Temple's bound for HeH₄⁵⁺ as a piece of the face-centred cubic lattice

Nuclei 1–5, of charges 1, 2, 1, 1, 1, are fixed at (0,0,0), (0,1,1), (0,2,0), (1,0,1) and (2,1,1), in units of 2.5/√2. An electron in ℝ³, at distances r₁, …, r₅ from them, has H = −½Δ − 1/r₁ − 2/r₂ − 1/r₃ − 1/r₄ − 1/r₅ in atomic units. We enclose its ground energy E from a trial function's mean ⟨H⟩ and variance σ².

Bounds are rounded outwards (lower ones down, upper ones up), and gaps come from the printed numbers. Each basis's ⟨H⟩ and Eckart's numerator are rounded up, and ρ and Eckart's denominator down.

The point group is C₁, and no two sites are equivalent. The distances, which the sums use unrounded, are
site | to 1 | to 2 | to 3 | to 4 | to 5 | others' charge/distance, summed | ⟨H⟩ in its 1s orbital
1 | 0 | 2.5 | 3.54 | 2.5 | 4.33 | 1.71 | −2.18
2 | 2.5 | 0 | 2.5 | 2.5 | 3.54 | 1.48 | −3.48
3 | 3.54 | 2.5 | 0 | 4.33 | 4.33 | 1.54 | −2.02
4 | 2.5 | 2.5 | 4.33 | 0 | 2.5 | 1.83 | −2.29
5 | 4.33 | 3.54 | 4.33 | 2.5 | 0 | 1.43 | −1.92

If ρ is at most the next level, then ⟨(H−E)(H−ρ)⟩ ≥ 0, so E ≥ ⟨H⟩ − σ²/(ρ − ⟨H⟩) once ⟨H⟩ < ρ. Birman–Schwinger with N Sturmian shells on each of the 5 sites and a bounded tail certifies these floors under the first three levels:
N | lowest | second | third | time
2 | −5.56 | −3.60 | −3.57 | 50 ms
4 | −4.01 | −2.56 | −2.32 | 0.1 s
6 | −3.67 | −2.45 | −2.19 | 0.5 s
8 | −3.58 | −2.42 | −2.17 | 2.2 s
9 | −3.555 | −2.411 | −2.161 | 4.6 s
So take ρ = −2.42.

As a first trial function u, add up
3e^(−0.4r₂²) + 10e^(−3r₂²).
With T = −½Δ and V = T − H, normalized u has ⟨T⟩ = 1.668, ⟨V⟩ = 5.034, ‖Tu‖² = 8.81, 2⟨Tu,Vu⟩ = 28.56 and ⟨V²⟩ = 35.82. So ⟨H⟩ is in [−3.366, −3.365] and σ² = ‖Hu‖² − ⟨H⟩² ≈ 8.81 − 28.56 + 35.82 − 11.33, from unrounded integrals, is at most 4.75, which gives E ≥ −3.366 − 4.75/0.945 ≥ −8.40.

Now give each site Gaussians with exponents 0.08×2.5ʲ, j = 0–31 for s, 1–10 for p, 1–6 for d and 2–4 for f; the interval integrals take 22 s. Temple uses the Ritz vector, and Lehmann's bound is Temple's maximized over the basis, which grows in j or in angular momentum, whichever gives the smaller σ². The split is the percentage of σ² within 0.06 of a site, from 0.06 to 0.6, and beyond 0.6 (uncertified).
basis | size | ⟨H⟩ | σ² ≤ | split | Temple | Lehmann | its gap/(−E)
s, j≤3 | 20 | −3.272 | 3.80 | 36/54/10 | −7.74 | −5.73 | 70%
s, j≤6 | 35 | −3.480 | 3.10 | 85/14/1 | −6.41 | −4.95 | 42%
s, j≤10 | 55 | −3.487 | 0.654 | 95/1/4 | −4.10 | −3.98 | 14%
s, j≤15 | 80 | −3.4872 | 0.0936 | 71/4/25 | −3.575 | −3.571 | 2.4%
s, j≤20 | 105 | −3.4872 | 0.0342 | 21/11/68 | −3.520 | −3.514 | 0.77%
sp, j≤20 | 255 | −3.49869 | 0.00802 | 82/1/17 | −3.5062 | −3.5060 | 0.21%
sp, j≤25 | 280 | −3.49869 | 0.00212 | 32/5/63 | −3.5007 | −3.5005 | 0.052%
spd, j≤25 | 430 | −3.498960 | 0.00101 | 67/5/28 | −3.49990 | −3.49982 | 0.025%
spd, j≤31 | 460 | −3.498960 | 0.000383 | 14/12/74 | −3.49932 | −3.49925 | 0.0083%
spdf, j≤31 | 565 | −3.498987 | 0.000136 | 36/15/49 | −3.49912 | −3.49909 | 0.0029%
In the last row Temple's bound is 0.000136/1.08 ≈ 0.00013 under ⟨H⟩, and beats the Sturmian floor −3.555.

Raising the top exponent from 763 to 74506 divides σ² by 7.0 and lifts Temple's bound by 0.53, while the unrounded ⟨H⟩ moves by 3×10⁻⁵. A missing cusp costs variance in proportion to (charge × ψ)² at the site. The best ψ has |ψ| = 0.040 at {1}, |ψ| = 1.6 at {2}, |ψ| = 0.029 at {3}, |ψ| = 0.044 at {4} and |ψ| = 0.0055 at {5}, which, counting every site, predicts shares of <1%, 100%, <1%, <1% and <1%; within 0.06 of the sites, the row s, j≤10 has <1%, 100%, <1%, <1% and <1%. In the row s, j≤6, Lehmann's vector cuts Temple's error, measured from −3.498987, 2.0-fold although only 59% of it is the wanted state; 30% is the last row's second Ritz state, at −2.40.

Leaving out some of the 565 functions moves the two unrounded bounds as follows:
left out | ⟨H⟩ rises by | Lehmann falls by
j>10 | 3.1×10⁻⁵ | 0.26
exponents up to 0.2 | 8.4×10⁻⁵ | 0.00018
p | 0.0039 | 0.0050
d | 0.00019 | 0.00053
f | 2.7×10⁻⁵ | 0.00015
those on {1} | 0.00027 | 0.00038
those on {2} | 0.58 | 0.51
those on {3} | 0.00017 | 0.00053
those on {4} | 0.00032 | 0.00031
those on {5} | 7.9×10⁻⁶ | 2.4×10⁻⁵

The second level's floor from N = 2, −3.60, is under E itself and can't serve as ρ. With ρ = −2.56 from N = 4, Temple's last gap would be 0.00014 in place of 0.00013. Lehmann's method with two levels under ρ = −2.17 gives E ≥ −3.49907. Its floor for the second level, with the second Ritz value, puts that level in [−2.39675, −2.39640], which is [1.10223, 1.10267] above E. By Eckart's inequality, at most (⟨H⟩ − E)/(ρ − E) ≤ 8.3×10⁻⁵/1.07 ≤ 7.8×10⁻⁵ of the last Ritz vector's squared norm lies outside the true state. Altogether −3.49907 ≤ E ≤ −3.498987.